Bounds on LiH₅⁶⁺ (triangle with its midpoints, R = 1.5 bohr) carried over from other molecules

Two electrons move in the continuum around fixed nuclei: H(1), H(2) and H(3) form an equilateral triangle of side 2R, and Li, H(4) and H(5) are the midpoints of the sides opposite them, in that order, where R = 1.5. In atomic units Ĥ = h₁ + h₂ + 1/r₁₂, with h = −∇²/2 − 1/r_H(1) − 1/r_H(2) − 1/r_H(3) − 3/r_Li − 1/r_H(4) − 1/r_H(5). Energies omit the nuclear repulsion, 5·1/1.5 + 4·3/1.5 + 2·1/2.598 + 3/2.598 + 3·1/3 ≈ 14.258. The point group is C2v, with H(1) at (0, 0, 1.95), H(2) at (0, 1.50, −0.65), Li at (0, 0, −0.65) and H(4) at (0, −0.75, 0.65) and the others placed by symmetry. How well do certified results for other charges and sizes bound the energy E of its lowest singlet and triplet, with no new integral?

Bounds are rounded outwards (lower ones down, upper ones up), with L/κ and its weighted sum rounded down and the cost of missing charge up. Percentages come from the printed numbers.

Let another molecule have the certified lower bound L, and fit on some of these centres when enlarged κ times. Scaling gives κT − ΣZ/r + 1/r₁₂ ≥ L/κ with its charges Z, where T is the kinetic energy. Averaging over equivalent placings shares those charges out. From a library of solved molecules of comparable charge and size, a linear program picks some, with weights w that use no more repulsion than Ĥ has (Σw ≤ 1), and leave a share t = 1 − Σwκ ≥ 0 of T. If charges totalling z are missing once w is rounded down, they and tT are bounded like a hydrogenic atom, which costs z²/t for singlets and 5z²/(8t) for triplets. Then E is at least Σ wL/κ less that cost. Each row names a molecule, its charges and the centres that it is put on, and κ is the first two centres' distance here over that in the molecule (rounded up if irrational).

singlets of diatomics | L | κ | Z at H(1) | Z at H(2) | Z at Li | Z at H(4) | L/κ | w
Li₂⁴⁺ (3, 3) on H(2), Li | −11.539 | 1.5/2 = 0.75 | 0 | 1.5 | 3 | 0 | −15.386 | 0.333
Li₂⁴⁺ (3, 3) on Li, H(4) | −11.539 | 1.5/2 = 0.75 | 0 | 0 | 3 | 1.5 | −15.386 | 0.199
B₂⁸⁺ (5, 5) on Li, H(4) | −32.327 | 1.5/1.25 = 1.2 | 0 | 0 | 5 | 2.5 | −26.940 | 0.002
B₂⁸⁺ (5, 5) on H(1), Li | −29.508 | 2.598076/2 ≈ 1.29904 | 5 | 0 | 5 | 0 | −22.716 | 0.2
B₂⁸⁺ (5, 5) on H(2), H(4) | −29.508 | 2.598076/2 ≈ 1.29904 | 0 | 2.5 | 0 | 2.5 | −22.716 | 0.2
C₂¹⁰⁺ (6, 6) on Li, H(4) | −44.857 | 1.5/1.25 = 1.2 | 0 | 0 | 6 | 3 | −37.381 | 0.064
weighted sum |  | 0.997816 | 1 | 0.9995 | 2.99 | 0.9955 | −19.7181 | 0.998

With z = 2·0.0005 + 0.01 + 2·0.0045 and t = 0.002184, E ≥ −19.7181 − 0.1832 = −19.9013.

singlets of up to five centres | L | κ | Z at H(1) | Z at H(2) | Z at Li | Z at H(4) | L/κ | w
LiHe₂⁵⁺ (3, 2, 2) on Li, H(4), H(1) | −10.540 | 1.5/2 = 0.75 | 2 | 0 | 3 | 1 | −14.054 | 0.091
Be₂Li⁹⁺ (4, 3, 4) on H(1), H(4), Li | −24.262 | 1.5/1.25 = 1.2 | 4 | 0 | 4 | 1.5 | −20.219 | 0.071
Be₃¹⁰⁺ (4, 4, 4) on H(2), Li, H(4) | −27.412 | 1.5/1.25 = 1.2 | 0 | 2 | 4 | 2 | −22.844 | 0.12
HeH₄⁴⁺ (2, 1, 1, 1, 1) on Li, H(2), H(5), H(4), H(3) | −7.016 | 1.5/2 = 0.75 | 0 | 1 | 2 | 1 | −9.355 | 0.56
Be₃¹⁰⁺ (4, 4, 4) on H(2), Li, H(3) | −27.140 | 1.5/1.25 = 1.2 | 0 | 4 | 4 | 0 | −22.617 | 0.049
CB⁹⁺ (6, 5) on Li, H(1) | −40.480 | 2.598076/1.25 ≈ 2.07847 | 5 | 0 | 6 | 0 | −19.476 | 0.106
weighted sum |  | 0.99656782 | 0.996 | 0.996 | 2.989 | 0.9975 | −13.8673 | 0.997

With z = 0.004 + 2·0.004 + 0.011 + 2·0.0025 and t = 0.00343218, E ≥ −13.8673 − 0.2285 = −14.0958.

singlets of up to six centres | L | κ | Z at H(1) | Z at H(2) | Z at Li | Z at H(4) | L/κ | w
LiHe₂⁵⁺ (3, 2, 2) on Li, H(4), H(1) | −10.540 | 1.5/2 = 0.75 | 2 | 0 | 3 | 1 | −14.054 | 0.087
Be₃¹⁰⁺ (4, 4, 4) on H(2), Li, H(4) | −27.412 | 1.5/1.25 = 1.2 | 0 | 2 | 4 | 2 | −22.844 | 0.108
HeH₅⁵⁺ (1, 1, 1, 2, 1, 1) on H(1), H(2), H(3), Li, H(4), H(5) | −7.660 | 3/4 = 0.75 | 1 | 1 | 2 | 1 | −10.214 | 0.39
LiH₄⁵⁺ (3, 1, 1, 1, 1) on Li, H(2), H(5), H(4), H(3) | −12.673 | 1.5/1.5 = 1 | 0 | 1 | 3 | 1 | −12.673 | 0.304
Be₃¹⁰⁺ (4, 4, 4) on H(2), Li, H(3) | −27.140 | 1.5/1.25 = 1.2 | 0 | 4 | 4 | 0 | −22.617 | 0.021
CB⁹⁺ (6, 5) on Li, H(1) | −40.480 | 2.598076/1.25 ≈ 2.07847 | 5 | 0 | 6 | 0 | −19.476 | 0.086
weighted sum |  | 0.99529842 | 0.994 | 0.994 | 2.985 | 0.997 | −13.6758 | 0.996

With z = 0.006 + 2·0.006 + 0.015 + 2·0.003 and t = 0.00470158, E ≥ −13.6758 − 0.3236 = −13.9994. From above, the library's best singlet trial function for this shape, that of HeH₅⁵⁺ (1, 1, 1, 2, 1, 1) on H(1), H(2), H(3), Li, H(4), H(5), with κ = 0.75, has T ≤ 2.738, 1/r₁₂ ≤ 0.850 and Σ1/r ≥ 0.663 at H(1), 0.994 at H(2)/H(3), 3.101 at Li and 1.194 at H(4)/H(5), so E ≤ 2.738/0.75² + (0.850 − 0.663 − 2·0.994 − 3·3.101 − 2·1.194)/0.75 ≤ −13.121.

triplets of diatomics | L | κ | Z at H(1) | Z at H(2) | Z at Li | Z at H(4) | L/κ | w
Li₂⁴⁺ (3, 3) on H(2), Li | −11.508 | 1.5/2 = 0.75 | 0 | 1.5 | 3 | 0 | −15.344 | 0.306
Li₂⁴⁺ (3, 3) on Li, H(4) | −11.508 | 1.5/2 = 0.75 | 0 | 0 | 3 | 1.5 | −15.344 | 0.114
BeLi⁵⁺ (4, 3) on Li, H(4) | −15.518 | 1.5/2 = 0.75 | 0 | 0 | 4 | 1.5 | −20.691 | 0.077
BBe⁷⁺ (5, 4) on Li, H(4) | −25.865 | 1.5/1.5 = 1 | 0 | 0 | 5 | 2 | −25.865 | 0.085
B₂⁸⁺ (5, 5) on H(1), Li | −29.508 | 2.598076/2 ≈ 1.29904 | 5 | 0 | 5 | 0 | −22.716 | 0.2
B₂⁸⁺ (5, 5) on H(2), H(4) | −29.508 | 2.598076/2 ≈ 1.29904 | 0 | 2.5 | 0 | 2.5 | −22.716 | 0.216
weighted sum |  | 0.99815064 | 1 | 0.999 | 2.993 | 0.9965 | −19.6861 | 0.998

With z = 2·0.001 + 0.007 + 2·0.0035 and t = 0.00184936, E ≥ −19.6861 − 0.0866 = −19.7727.

triplets of up to five centres | L | κ | Z at H(1) | Z at H(2) | Z at Li | Z at H(4) | L/κ | w
Be₂Li⁹⁺ (4, 3, 4) on H(1), H(4), Li | −24.239 | 1.5/1.25 = 1.2 | 4 | 0 | 4 | 1.5 | −20.200 | 0.081
HeH₄⁴⁺ (2, 1, 1, 1, 1) on Li, H(2), H(5), H(4), H(3) | −6.274 | 1.5/2 = 0.75 | 0 | 1 | 2 | 1 | −8.366 | 0.563
Be₃¹⁰⁺ (4, 4, 4) on H(2), Li, H(3) | −26.610 | 1.5/1.25 = 1.2 | 0 | 4 | 4 | 0 | −22.175 | 0.109
OB¹¹⁺ (8, 5) on Li, H(1) | −56.676 | 2.598076/1 ≈ 2.59808 | 5 | 0 | 8 | 0 | −21.815 | 0.003
FBe¹¹⁺ (9, 4) on Li, H(1) | −61.077 | 2.598076/1 ≈ 2.59808 | 4 | 0 | 9 | 0 | −23.509 | 0.085
He₄⁶⁺ (2, 2, 2, 2) on H(1), H(4), Li, H(5) | −9.590 | 1.5/2 = 0.75 | 2 | 0 | 2 | 2 | −12.787 | 0.156
weighted sum |  | 0.99588104 | 0.991 | 0.999 | 2.987 | 0.9965 | −12.8219 | 0.997

With z = 0.009 + 2·0.001 + 0.013 + 2·0.0035 and t = 0.00411896, E ≥ −12.8219 − 0.1459 = −12.9678.

triplets of up to six centres | L | κ | Z at H(1) | Z at H(2) | Z at Li | Z at H(4) | L/κ | w
HeH₅⁵⁺ (1, 1, 1, 2, 1, 1) on H(1), H(2), H(3), Li, H(4), H(5) | −7.106 | 3/4 = 0.75 | 1 | 1 | 2 | 1 | −9.475 | 1
weighted sum |  | 0.75 | 1 | 1 | 2 | 1 | −9.4750 | 1

With z = 1 and t = 0.25, E ≥ −9.4750 − 2.5000 = −11.9750. From above, the library's best triplet trial function for this shape, that of HeH₅⁵⁺ (1, 1, 1, 2, 1, 1) on H(1), H(2), H(3), Li, H(4), H(5), with κ = 0.75, has T ≤ 2.977, 1/r₁₂ ≤ 0.473 and Σ1/r ≥ 0.923 at H(1), 0.875 at H(2)/H(3), 2.546 at Li and 1.393 at H(4)/H(5), so E ≤ 2.977/0.75² + (0.473 − 0.923 − 2·0.875 − 3·2.546 − 2·1.393)/0.75 ≤ −11.539.

Solving this system directly shows the losses. In brackets is each bound's distance from the direct upper bound, relative to the ionization energy (the ion's ground energy, from a separate trial function, less this level's upper bound: −7.579 + 13.469 = 5.890 for ¹A₁, −7.579 + 11.647 = 4.068 for ³A₁):

spin | direct enclosure | direct, without electron repulsion | carried lower bounds | carried upper bound
singlet | [−13.4699194, −13.4698905] | −15.160 (29%) | −19.9013 (109%), −14.0958 (11%), −13.9994 (9.0%) | −13.121 (5.9%)
triplet | [−11.647432, −11.647137] | −12.338 (17%) | −19.7727 (200%), −12.9678 (32%), −11.9750 (8.1%) | −11.539 (2.7%)

The carried bounds alone put the triplet at least 1.1460 above the singlet.